Ground-state bootstrap of two planar rotors with ferromagnetic coupling

The angles φⱼ have period 2π, and nⱼ = −i ∂/∂φⱼ has no cut-off. H = n₁² + 0.5n₂² + V, with
  V = cos φ₂ − cos(φ₁ − φ₂) − 2 cos 3φ₁ + cos 3φ₂.
Bound the ground energy E₀ on both sides.

Bounds, including derived ones, are rounded outwards (lower ones down, upper ones up). Gaps and growth factors come from the printed numbers.

The ground state is invariant under (φ₁, φ₂) → (−φ₁, −φ₂). For an angle θ, write i[H, θ] = 2κm with [θ, m] = i, and V′ = i[m, V]. The stationarity of m sin tθ is the recursion 2κt⟨m cos tθ m⟩ = ⟨V′ sin tθ⟩ − ½κt³⟨cos tθ⟩. For instance, at t = 1:
  θ = 3φ₁: κ = 9, m = (1/3)n₁, V′ = (sin(φ₁ − φ₂) + 6 sin 3φ₁)/3
    ⟨m cos θ m⟩ = (6 − 27⟨cos 3φ₁⟩ + ⟨cos(2φ₁ + φ₂)⟩ − ⟨cos(4φ₁ − φ₂)⟩ − 6⟨cos 6φ₁⟩)/108
  θ = φ₁ − φ₂: κ = 1.5, m = (2n₁ − n₂)/3, V′ = (sin φ₂ + 3 sin(φ₁ − φ₂) + 12 sin 3φ₁ + 3 sin 3φ₂)/3
    ⟨m cos θ m⟩ = (6 − 2⟨cos φ₁⟩ − 9⟨cos(φ₁ − φ₂)⟩ + 24⟨cos(2φ₁ + φ₂)⟩ − 6⟨cos(φ₁ + 2φ₂)⟩ + 2⟨cos(φ₁ − 2φ₂)⟩ − 6⟨cos(2φ₁ − 2φ₂)⟩ − 24⟨cos(4φ₁ − φ₂)⟩ + 6⟨cos(φ₁ − 4φ₂)⟩)/36
  θ = 3φ₂: κ = 4.5, m = (1/3)n₂, V′ = (−sin φ₂ − sin(φ₁ − φ₂) − 3 sin 3φ₂)/3
    ⟨m cos θ m⟩ = (−6 − 2⟨cos 2φ₂⟩ + 2⟨cos(φ₁ + 2φ₂)⟩ − 27⟨cos 3φ₂⟩ + 2⟨cos 4φ₂⟩ − 2⟨cos(φ₁ − 4φ₂)⟩ + 6⟨cos 6φ₂⟩)/108

For a real periodic F, H is the local energy ε = (H exp F)/exp F plus a positive form in the operators ∂ⱼ − ∂ⱼF. Take
  F = −1.09 cos φ₂ + 0.27 cos(φ₁ − φ₂) + 0.19 cos 3φ₁ − 0.13 cos 3φ₂
  ∂₁F = −0.27 sin(φ₁ − φ₂) − 0.57 sin 3φ₁
  ∂₂F = 1.09 sin φ₂ + 0.27 sin(φ₁ − φ₂) + 0.39 sin 3φ₂
  ε = −0.552175 + 0.14715 cos φ₁ + 0.455 cos φ₂ − 0.595 cos(φ₁ − φ₂) + 0.084475 cos 2φ₂ − 0.29 cos 3φ₁ − 0.1539 cos(2φ₁ + φ₂) + 0.05265 cos(φ₁ + 2φ₂) − 0.14715 cos(φ₁ − 2φ₂) + 0.415 cos 3φ₂ + 0.054675 cos(2φ₁ − 2φ₂) + 0.21255 cos 4φ₂ + 0.1539 cos(4φ₁ − φ₂) − 0.05265 cos(φ₁ − 4φ₂) + 0.16245 cos 6φ₁ + 0.038025 cos 6φ₂
A sum of squares proves ε ≥ −1.76, so E₀ ≥ −1.76.

At level L, an operator O combines products of up to L of V's exponentials, and of up to L − 1 with one nⱼ. Every state has ⟨O†O⟩ ≥ 0, and the ground state is stationary and has ⟨O†[H, O]⟩ ≥ 0 too. The least and greatest ⟨H⟩ that they allow bound E₀, by exactly checked semidefinite duals. The gap is from the lower bound to the best trial energy, relative to the energy gained from V, −E₀ ≈ 1.28.

L | operators | lower, from ⟨O†O⟩ alone | lower | upper | gap | seconds
1 | 11 | −1.99 | −1.65 | none | 0.29 | 0.09
2 | 57 | −1.311 | −1.2902 | 0.91 | 0.0052 | 3

Trial states give E₀ ≤ −1.239 (a product state) and E₀ ≤ −1.2836 (all |nⱼ| ≤ 15). With constraints left out at level 2:

restriction | lower | distance from the best trial energy grows by
only multiples of one term's angle | −1.322 | ×5.8
no product of two exponentials | −1.383 | ×15
no new operator uses 3φ₁ | −1.352 | ×10
no new operator uses 3φ₂ | −1.299 | ×2.3
no new operator uses φ₂ | −1.319 | ×5.4

The constraints bound other means too. The last two columns are uncertified.

mean of | certified at level 2, with ⟨H⟩ ≤ the trial energy | an optimum of ⟨O†O⟩ ≥ 0 at level 1 | product state
cos(φ₁ − φ₂) | [0.490, 0.558] | 0.75 | 0.44
cos 3φ₁ | [0.207, 0.246] | 0.41 | 0.22
cos 3φ₂ | [−0.333, −0.315] | −0.48 | −0.35
cos φ₂ | [−0.859, −0.826] | −0.82 | −0.87
n₁² | [0.35, 0.47] | 0.45 | 0.37
n₁n₂ | [−0.102, −0.075] | −0.060 | 0 within 10⁻⁴
n₂² | [0.876, 0.953] | 0.84 | 0.98

O = −sin φ₂ + 0.7 sin(φ₁ − φ₂) + 0.1 sin 3φ₂ has zero mean, ⟨O[H, O]⟩ ≤ 0.428 and ⟨O²⟩ ≥ 0.327, so E₁ − E₀ ≤ 1.309 (diagonalization gives 0.759). Second-order perturbation theory gives −1.667, which is provably too low.